Energy bounds for the spin-1 transverse-field Ising chain with bonds from the substitution A → AB, B → AAAB

An infinite chain has spins Sₙ of length 1 (ħ = 1). A bond of type A adds −SˣₙSˣₙ₊₁ to H, and one of type B adds −0.5 SˣₙSˣₙ₊₁. Each site adds −0.5 Sᶻₙ. The letters are those of the infinite word that A → AB, B → AAAB generates. Bound the ground-state energy per site, e.

Bounds are rounded outwards (lower ones down, upper ones up). Gaps come from the printed bounds.

The word begins ABAAABABABABAAABABAAABAB. The letter counts transform by [[1, 3], [1, 1]], with leading eigenvalue 1 + √3, so A and B have frequencies (3 − √3)/2 and (−1 + √3)/2. Counting longer words in the substituted ones gives theirs likewise. Share each term equally among the windows of three spins that hold it. H is the sum of the windows' operators, so e is at least the mean of their lowest levels.

bonds | frequency | operator | lowest level
AA | 2 − √3 | −0.5 Sˣ₁Sˣ₂ − 0.5 Sˣ₂Sˣ₃ − (1/6) Sᶻ₁ − (1/6) Sᶻ₂ − (1/6) Sᶻ₃ | −1.0695
AB | (−1 + √3)/2 | −0.5 Sˣ₁Sˣ₂ − 0.25 Sˣ₂Sˣ₃ − (1/6) Sᶻ₁ − (1/6) Sᶻ₂ − (1/6) Sᶻ₃ | −0.8504
BA | (−1 + √3)/2 | −0.25 Sˣ₁Sˣ₂ − 0.5 Sˣ₂Sˣ₃ − (1/6) Sᶻ₁ − (1/6) Sᶻ₂ − (1/6) Sᶻ₃ | −0.8504

So e ≥ −0.9092.

On four spins equal shares give −0.9079. Shares may depend on the word, if they still add up along the chain. These optimized and rounded ones do better:

bonds | frequency | operator | lowest level
AAA | (2 − √3)/2 | −0.2 Sˣ₁Sˣ₂ − 0.6 Sˣ₂Sˣ₃ − 0.2 Sˣ₃Sˣ₄ − 0.05 Sᶻ₁ − 0.2 Sᶻ₂ − 0.2 Sᶻ₃ − 0.05 Sᶻ₄ | −1.0630
AAB | (2 − √3)/2 | −0.2 Sˣ₁Sˣ₂ − 0.8 Sˣ₂Sˣ₃ − 0.25 Sˣ₃Sˣ₄ − 0.05 Sᶻ₁ − 0.25 Sᶻ₂ − 0.35 Sᶻ₃ − 0.1 Sᶻ₄ | −1.3669
ABA | (−1 + √3)/2 | 0 | 0
BAA | (2 − √3)/2 | −0.25 Sˣ₁Sˣ₂ − 0.8 Sˣ₂Sˣ₃ − 0.2 Sˣ₃Sˣ₄ − 0.1 Sᶻ₁ − 0.35 Sᶻ₂ − 0.25 Sᶻ₃ − 0.05 Sᶻ₄ | −1.3669
BAB | (−3 + 2√3)/2 | −0.25 Sˣ₁Sˣ₂ − Sˣ₂Sˣ₃ − 0.25 Sˣ₃Sˣ₄ − 0.1 Sᶻ₁ − 0.4 Sᶻ₂ − 0.4 Sᶻ₃ − 0.1 Sᶻ₄ | −1.6707

So e ≥ −0.8964.

From above, cut the chain into blocks in symmetrized ground states, so that cut bonds average to zero. For example, open blocks have ground energies −1.307 for A, −1.068 for B, −3.373 for AAA, −2.992 for AAB, −2.927 for ABA and −2.619 for BAB. Optimized cuts give e ≤ −0.653 for blocks of up to 2 spins, −0.770 for 4, −0.820 for 6, −0.839 for 8 and −0.851 for 10. With up to six, the main blocks are AAABA (51% of the spins), ABAAA (29%) and ABABA (15%). After 7 substitutions A and B become blocks of 896 and 1552 spins that tile the chain with the frequencies of A and B. On them, matrix-product states of bond dimension 16 have energies of at most −801.823 and −1389.244, so the mean energy over the mean length gives e ≤ −0.89501.

In the optimized lower bounds below, each window may pass to the next any operator on their common spins, which can beat the shares printed above. A gap is the distance to −0.89501, as a fraction of |e| ≈ 0.89501.

spins | words | equal shares | gap | optimized | gap | time
3 | 3 | −0.9092 | 1.6% | −0.8967 | 0.19% | 0.1 s
4 | 5 | −0.9079 | 1.4% | −0.89558 | 0.064% | 0.6 s

Hence −0.89558 ≤ e ≤ −0.89501. The lower bound comes from the optimized windows of four spins in this table, by a separate certificate that is not printed.